Checking a proposed bound for the XYZ model on an open chain of four sites

Each site has a spin ½ with Pauli matrices X, Y, Z, and a string is a product of these. A bound on the lowest eigenvalue E₀ is claimed by adding the numbered lines. Is the proof sound, and is the claim true?
  (a) H = −X₁X₂ + 3X₂X₃ − X₃X₄ − 3Y₁Y₂ − 3Y₂Y₃ − 3Y₃Y₄ + 4Z₁Z₂ + Z₂Z₃ + 4Z₃Z₄
    (1) 3X₂X₃ − 3Y₂Y₃ + Z₂Z₃ ≥ −5, as the strings commute, and their product keeps the three terms from all being negative
    (2) −X₁X₂ ≥ −1
    (3) 4Z₁Z₂ ≥ −4
    (4) −3Y₁Y₂ ≥ −3
    (5) −X₃X₄ ≥ −1
    (6) 4Z₃Z₄ ≥ −4
    (7) −3Y₃Y₄ ≥ −3
    Claim: E₀ ≥ −21
  (b) H = −3X₁X₂ + X₂X₃ − 3X₃X₄ − Y₁Y₂ + Y₂Y₃ − Y₃Y₄ + 3Z₁Z₂ + 2Z₂Z₃ + 3Z₃Z₄
    (1) −3X₃X₄ − Y₃Y₄ + 3Z₃Z₄ ≥ −5, as one term is frustrated
    (2) −3X₁X₂ + 2Z₂Z₃ ≥ −√13, as these anticommute
    (3) 3Z₁Z₂ + Y₂Y₃ ≥ −√10, as these anticommute
    (4) −Y₁Y₂ + X₂X₃ ≥ −√2, as these anticommute
    Claim: E₀ ≥ −5 − √2 − √10 − √13
  (c) H = −X₁X₂ − X₂X₃ − X₃X₄ − 2Y₁Y₂ − 4Y₂Y₃ − 2Y₃Y₄ + Z₁Z₂ + 4Z₂Z₃ + Z₃Z₄
    (1) −X₂X₃ − 4Y₂Y₃ + 4Z₂Z₃ ≥ −7, as one term is frustrated
    (2) −X₁X₂ ≥ −1
    (3) Z₁Z₂ ≥ −1
    (4) −2Y₁Y₂ ≥ −2
    (5) −X₃X₄ ≥ −1
    (6) Z₃Z₄ ≥ −1
    (7) −2Y₃Y₄ ≥ −2
    Claim: E₀ ≥ −15

Proved bounds are rounded outwards (lower ones down, upper ones up). Percentages come from the rounded numbers as printed.

(a) Line by line:
(1) (X₂X₃)(−Y₂Y₃) = Z₂Z₃, so when the first two terms are negative the third is positive. The cheapest term to give up leaves −5.
(2) (−X₁X₂)² = 1, so the minimum is −1.
(3) (4Z₁Z₂)² = 16, so the minimum is −4.
(4) (−3Y₁Y₂)² = 9, so the minimum is −3.
(5) (−X₃X₄)² = 1, so the minimum is −1.
(6) (4Z₃Z₄)² = 16, so the minimum is −4.
(7) (−3Y₃Y₄)² = 9, so the minimum is −3.
The left sides add up to H. So the proof is sound, and E₀ ≥ −21.

For an upper bound, start from the state with Z₁Z₂ = Z₃Z₄ = −1, Y₁Y₂ = Y₃Y₄ = 1. With c = cos θ and s = sin θ, U = exp(iθG/2) has U†PU = cP + i·sPG if P anticommutes with G. Apply U in turn for
  G = Y₂X₃Z₄, c₁ = 24/25, s₁ = −7/25
  G = Z₁Y₂X₃, c₂ = 40/41, s₂ = −9/41
Only products of the fixed strings have nonzero means in the starting state, so ⟨X₁X₂⟩ = ⟨X₃X₄⟩ = c₁ = 24/25, ⟨X₂X₃⟩ = c₁s₂ = −216/1025, ⟨Y₁Y₂⟩ = ⟨Y₃Y₄⟩ = c₂ = 40/41, ⟨Y₂Y₃⟩ = −s₁c₂ = 56/205, ⟨Z₁Z₂⟩ = ⟨Z₃Z₄⟩ = −c₁c₂ = −192/205, ⟨Z₂Z₃⟩ = 0. This gives ⟨H⟩ = −24/25 + 3·(−216/1025) − 24/25 − 3·(40/41) − 3·(56/205) − 3·(40/41) + 4·(−192/205) + 4·(−192/205) ≤ −16.7180.

Hence −21 ≤ E₀ ≤ −16.7180, a gap of 26% of the trial energy's depth below the spectrum's mean (at 0). Numerically (uncertified) E₀ ≈ −16.7235, so the lower bound has over 99% of the slack.

(b) Line by line:
(1) (−X₃X₄)(−Y₃Y₄) = −Z₃Z₄, so when the first two terms are negative the third is negative too. The least value is −7, not −5.
(2) (−3X₁X₂ + 2Z₂Z₃)² = 13, so the minimum is −√13.
(3) (3Z₁Z₂ + Y₂Y₃)² = 10, so the minimum is −√10.
(4) (−Y₁Y₂ + X₂X₃)² = 2, so the minimum is −√2.
The left sides add up to H. With line (1) corrected, the argument proves only E₀ ≥ −7 − √13 − √10 − √2 = −7 − √2 − √10 − √13 ≥ −15.1821, against the claimed −5 − √2 − √10 − √13 ≈ −13.1820.

For an upper bound, start from the state with X₁X₂ = X₃X₄ = 1, Z₁Z₂ = Z₃Z₄ = −1. Apply U for
  G = Z₂Y₃X₄, c₁ = 24/25, s₁ = −7/25
Then ⟨X₁X₂⟩ = ⟨X₃X₄⟩ = ⟨Y₁Y₂⟩ = ⟨Y₃Y₄⟩ = c₁ = 24/25, ⟨X₂X₃⟩ = ⟨Y₂Y₃⟩ = 0, ⟨Z₁Z₂⟩ = ⟨Z₃Z₄⟩ = −1, ⟨Z₂Z₃⟩ = s₁ = −7/25. This gives ⟨H⟩ = −3·(24/25) − 3·(24/25) − 24/25 − 24/25 + 3·(−1) + 2·(−7/25) + 3·(−1) = −14.24. That is below the claimed bound, so the claim is false.

Hence −15.1821 ≤ E₀ ≤ −14.24, a gap of 6.6% of the trial energy's depth below the spectrum's mean (at 0). Numerically E₀ ≈ −14.3876, so the lower bound has 84% of the slack.

(c) Line by line:
(1) (−X₂X₃)(−Y₂Y₃) = −Z₂Z₃, so when the first two terms are negative the third is negative too. The least value is −9, not −7.
(2) (−X₁X₂)² = 1, so the minimum is −1.
(3) (Z₁Z₂)² = 1, so the minimum is −1.
(4) (−2Y₁Y₂)² = 4, so the minimum is −2.
(5) (−X₃X₄)² = 1, so the minimum is −1.
(6) (Z₃Z₄)² = 1, so the minimum is −1.
(7) (−2Y₃Y₄)² = 4, so the minimum is −2.
The left sides add up to H. With line (1) corrected, the argument proves only E₀ ≥ −9 − 1 − 1 − 2 − 1 − 1 − 2 = −17, against the claimed −15.

For an upper bound, take these blocks side by side (unnormalized, with Z = 1 on ↑):
  |↑⟩ + i|↓⟩ on site 1, with ⟨X₁⟩ = ⟨Z₁⟩ = 0, ⟨Y₁⟩ = 1
  |↑↑↑⟩ + 2i|↑↑↓⟩ + 5i|↑↓↑⟩ − 4|↑↓↓⟩ + 4i|↓↑↑⟩ − 5|↓↑↓⟩ − 2|↓↓↑⟩ − i|↓↓↓⟩ on sites 2, 3 and 4, with ⟨X₂⟩ = ⟨Z₂⟩ = 0, ⟨Y₂⟩ = ⟨Y₃Y₄⟩ = 14/23, ⟨X₂X₃⟩ = 18/23, ⟨Y₂Y₃⟩ = 22/23, ⟨Z₂Z₃⟩ = −18/23, ⟨X₃X₄⟩ = 6/23, ⟨Z₃Z₄⟩ = −6/23
A term's mean is the product of its parts' means in the blocks. This gives ⟨H⟩ = −18/23 − 6/23 − 2·(14/23) − 4·(22/23) − 2·(14/23) + 4·(−18/23) − 6/23 = −246/23 ≤ −10.6956. That does not contradict the claim.

On any set of mutually anticommuting strings P, Σ⟨P⟩² ≤ 1, because the operator Σ⟨P⟩P has the mean Σ⟨P⟩² and squares to that same number. These inequalities can be added with weights. The weighted sets
  1 × {X₂X₃, Z₁Z₂}
  1 × {X₂X₃, Y₁Y₂}
  3 × {Y₁Y₂, Z₂Z₃}
  2 × {X₁X₂, Y₂Y₃}
  1 × {Y₂Y₃, Z₁Z₂}
  2 × {X₃X₄, Y₂Y₃}
  2 × {Y₂Y₃, Z₃Z₄}
  4 × {Y₃Y₄, Z₂Z₃}
add up to 2⟨X₁X₂⟩² + 2⟨X₂X₃⟩² + 2⟨X₃X₄⟩² + 4⟨Y₁Y₂⟩² + 7⟨Y₂Y₃⟩² + 4⟨Y₃Y₄⟩² + 2⟨Z₁Z₂⟩² + 7⟨Z₂Z₃⟩² + 2⟨Z₃Z₄⟩² ≤ 16. By Cauchy–Schwarz, with each squared coupling divided by its coefficient in that sum,
  ⟨H⟩² ≤ 16·(1/2 + 1/2 + 1/2 + 4/4 + 16/7 + 4/4 + 1/2 + 16/7 + 1/2) = 1016/7,
so E₀ ≥ −12.0476. The claim is true, though its proof was not sound.

Hence −12.0476 ≤ E₀ ≤ −10.6956, a gap of 13% of the trial energy's depth below the spectrum's mean (at 0). Numerically E₀ ≈ −11.5934, so the upper bound has 66% of the slack.